Weighted clusters for the spin-1/2 Heisenberg model on the columnar dimer square lattice, J = (−0.2, 0.3, 1)

Spins 1/2 sit on the infinite columnar dimer square lattice. Its 2D cell has two sites (A1, A2), and A2(−1,0) is A2 shifted by (−1,0) cells. Each cell's four bonds form three symmetry classes:
class 1, J₁ = −0.2: A1–A2 (making dimers)
class 2, J₂ = 0.3: A1–A2(−1,0) (making dimers)
class 3, J₃ = 1: A1–A1(0,1), A2–A2(0,1) (making chains)
H = Σ J Sᵢ·Sⱼ counts each bond once, with ħ = 1. Bound the ground-state energy per site, e.

Bounds are rounded outwards (lower ones down, upper ones up). Unless stated otherwise, gaps and percentages come from the printed numbers.

Let c₁, c₂, c₃ be the means of ⟨S·S⟩ over each class. Then e = −0.1 c₁ + 0.15 c₂ + c₃. Adding angular momenta shows −c₁ ≥ −1/4 on a bond, 2c₃ ≥ −1 on a two-arm star (A1, A1(0,1), A1(0,−1)) and c₂ + 2c₃ ≥ −5/4 on a three-arm star (A1, A1(0,1), A1(0,−1), A2(−1,0)). Multiplying by 0.1, 0.35 and 0.15 and summing gives e ≥ −0.5625.

Any state bounds e from above. These repeat a unit along the given cell vectors, perhaps with commuting or disjoint gates on top, so that interval arithmetic can evaluate them on the infinite lattice.
optimized unit | repeated by | e ≤
four unentangled spins | (1,1) (0,2) | −0.3125 + 10⁻⁶
four spins with 8 commuting gates exp(−iθSᶻSᶻ), one a bond, in local axes | (1,1) (0,2) | −0.4429
one 16-site cluster | (2,−2) (1,3) | −0.4471
one 16-site cluster joined by two 4-site gates | (2,−2) (1,3) | −0.4634

For Anderson's cluster bound, spread one cell's total couplings, −0.2 for c₁, 0.3 for c₂ and 2 for c₃, over the matching terms in a cluster, to make an operator W. Averaged over its symmetry copies, ⟨W⟩ = 2e in the ground state, so e ≥ λ/2 for its lowest eigenvalue λ. The weights can be tuned, and other terms added with weights that cancel over equivalent places, since neither changes that average. These are six of 50 clusters tried with tuned weights, each the best trade-off of bound and simplicity in its size range, except IV, picked as a weaker contrast:
I, A1 with its four neighbours and two further sites: A1, A2(−1,0), A2, A1(0,1), A1(0,−1), A1(0,2), A1(0,−2)
II, A1 with its four neighbours and four further sites: A1, A2(−1,0), A2, A1(0,1), A1(0,−1), A2(−1,1), A2(−1,−1), A1(0,2), A1(0,−2)
III, A1 with its four neighbours and six further sites: A1, A2(−1,0), A2, A1(0,1), A1(0,−1), A2(−1,1), A2(−1,−1), A2(0,1), A2(0,−1), A1(0,2), A1(0,−2)
IV, a class-1 bond with its six neighbours and four further sites: A1, A2, A1(1,0), A2(−1,0), A1(0,1), A1(0,−1), A2(0,1), A2(0,−1), A1(1,1), A1(1,−1), A2(−1,1), A2(−1,−1)
V, A1 with its four neighbours and eight further sites: A1, A2(−1,0), A2, A1(0,1), A1(0,−1), A2(−1,1), A2(−1,−1), A2(0,1), A2(0,−1), A1(0,2), A1(0,−2), A2(−1,2), A2(−1,−2)
VI, a class-1 bond with its six neighbours and eight further sites: A1, A2, A1(1,0), A2(−1,0), A1(0,1), A1(0,−1), A2(0,1), A2(0,−1), A1(1,1), A1(1,−1), A2(−1,1), A2(−1,−1), A1(0,2), A1(0,−2), A2(0,2), A2(0,−2)

The table has certified lower bounds on e, with the number of free weights in brackets. The gap is from a row's best bound to the best trial state's energy, relative to that energy's magnitude, 0.4634.
cluster | sites | bonds by class | equal weights | tuned weights | added pair terms | added four-site terms | gap | seconds
I | 7 | 1+1+4 | −0.5665 | −0.5146 (1) | −0.5145 (2) | none free | 11% | <0.1
II | 9 | 1+3+6 | −0.5213 | −0.4988 (3) | −0.4939 (8) | −0.4931 (40) | 6.4% | 0.2
III | 11 | 3+3+8 | −0.5234 | −0.4976 (5) | −0.4916 (16) | −0.4912 (140) | 6.0% | 7
IV | 12 | 3+6+8 | −0.5472 | −0.5175 (3) | −0.5150 (8) | −0.5149 (64) | 11% | 1
V | 13 | 3+5+10 | −0.5223 | −0.4933 (7) | −0.4884 (26) | not run | 5.4% | 1
VI | 16 | 5+6+12 | −0.5132 | −0.4916 (5) | −0.4861 (17) | not run | 4.9% | 18
On VI, tuned weights close 43% of the gap from −0.5132 and added pair terms 11%. The 11 sites of III beat the 12 of IV by 0.0237.

Number the sites of V from 1 to 13. Each row's terms share its weight evenly.
for | terms | equal weight | mean in a ground state of that W | tuned weight
c₁ | 1–3 | −1/15 | 0.123 | −0.25
c₁ | 4–8, 5–9 | −2/15 | 0.128 | 0.05
c₂ | 1–2 | 0.06 | −0.274 | 0.15
c₂ | 4–6, 5–7 | 0.12 | −0.160 | 0.21
c₂ | 10–12, 11–13 | 0.12 | −0.282 | −0.06
c₃ | 1–4, 1–5 | 0.4 | −0.377 | 0.97
c₃ | 2–6, 2–7 | 0.4 | −0.383 | 0.42
c₃ | 3–8, 3–9 | 0.4 | −0.495 | 0.06
c₃ | 4–10, 5–11 | 0.4 | −0.557 | 0.38
c₃ | 6–12, 7–13 | 0.4 | −0.562 | 0.17
Equal weights let c₃ be −0.562 on 6–12 but −0.377 on the equivalent 1–4. Tuning gives these two terms the weights 0.085 and 0.49, and both means become −0.449 in a mixture of the tuned W's lowest states. For total Sᶻ = 1/2, 3/2, 5/2, 7/2, 9/2, W's lowest levels are −0.9865, −0.9826, −0.9561, −0.9008, −0.6370, and no other sector goes below the least of them. With these rounded weights, interval Cholesky factorization proves W ≥ −0.9865, so e ≥ −0.4933.

That optimum still tells apart operators that the lattice makes equivalent. Added terms equalize the sets (a), (b) and (c) in turn, each the best of up to four tried, using six of the 19 further free weights.
set | added terms | mean just before its turn | weight
(a) | S·S on 1–8, 1–9 | −0.173 | 0.037
(a) | S·S on 3–4, 3–5 | −0.176 | 0.083
(a) | S·S on 8–10, 9–11 | −0.263 | −0.12
(b) | S·S on 1–12, 1–13 | −0.161 | 0.023
(b) | S·S on 2–10, 2–11 | −0.190 | −0.088
(b) | S·S on 4–7, 5–6 | −0.145 | 0.065
(c) | S·S on 2–8, 2–9 | 0.151 | −0.061
(c) | S·S on 3–6, 3–7 | 0.155 | 0.015
(c) | S·S on 8–12, 9–13 | 0.200 | 0.046
The ten earlier weights are now 0.031, −0.231, 0.111, 0.229, −0.04, 1.031, 0.31, −0.002, 0.497, 0.164. With this rounding, W ≥ −0.9788, so e ≥ −0.4894, a gain of 0.0039. With unrounded weights, the three steps bring 52%, 27% and 21% of the gain. The table's −0.4884 comes from a separate certificate, with all 26 free weights tuned to seven decimals.

The best lower bound is the table's entry for VI with added pair terms, whose certificate isn't printed. So −0.4861 ≤ e ≤ −0.4634, which is 0.1509 to 0.1736 below the unentangled state's −0.3125. Quantum Monte Carlo on 960 sites at temperature 1/40 gives an uncertified −0.4678 ± 0.0001, 81% of the way from the lower bound to the upper.
uncertified mean | optimum of cluster VI | best trial state | difference × coefficient in e
c₁ | 0.0937 | 0.0988 | −0.0005
c₂ | −0.1825 | −0.1867 | −0.0006
c₃ | −0.4493 | −0.4255 | 0.0238
The last column adds up to 0.0227, which is cluster VI's gap.

Retuning cluster V, without added terms, at other values of J₂ gives these bounds, beside its uncertified means:
J₂ | e ≥ | c₁ | c₂ | c₃
−0.3 | −0.4889 | 0.16 | 0.12 | −0.45
−0.1 | −0.4795 | 0.14 | 0.06 | −0.46
0.1 | −0.4797 | 0.14 | −0.08 | −0.46
0.5 | −0.5157 | 0.16 | −0.26 | −0.43
0.7 | −0.5450 | 0.16 | −0.32 | −0.42
1.1 | −0.6218 | 0.15 | −0.44 | −0.36
Used as a trial state at another J₂, the original ground state has energy e + (0.5 c₂)(J₂ − 0.3), which can't be below that row's bound. Since e ≤ −0.4634, J₂ = 1.1 gives c₂ ≥ (−0.6218 + 0.4634)/0.4 ≥ −0.396 and J₂ = −0.1 gives c₂ ≤ (−0.4795 + 0.4634)/(−0.2) ≤ 0.081.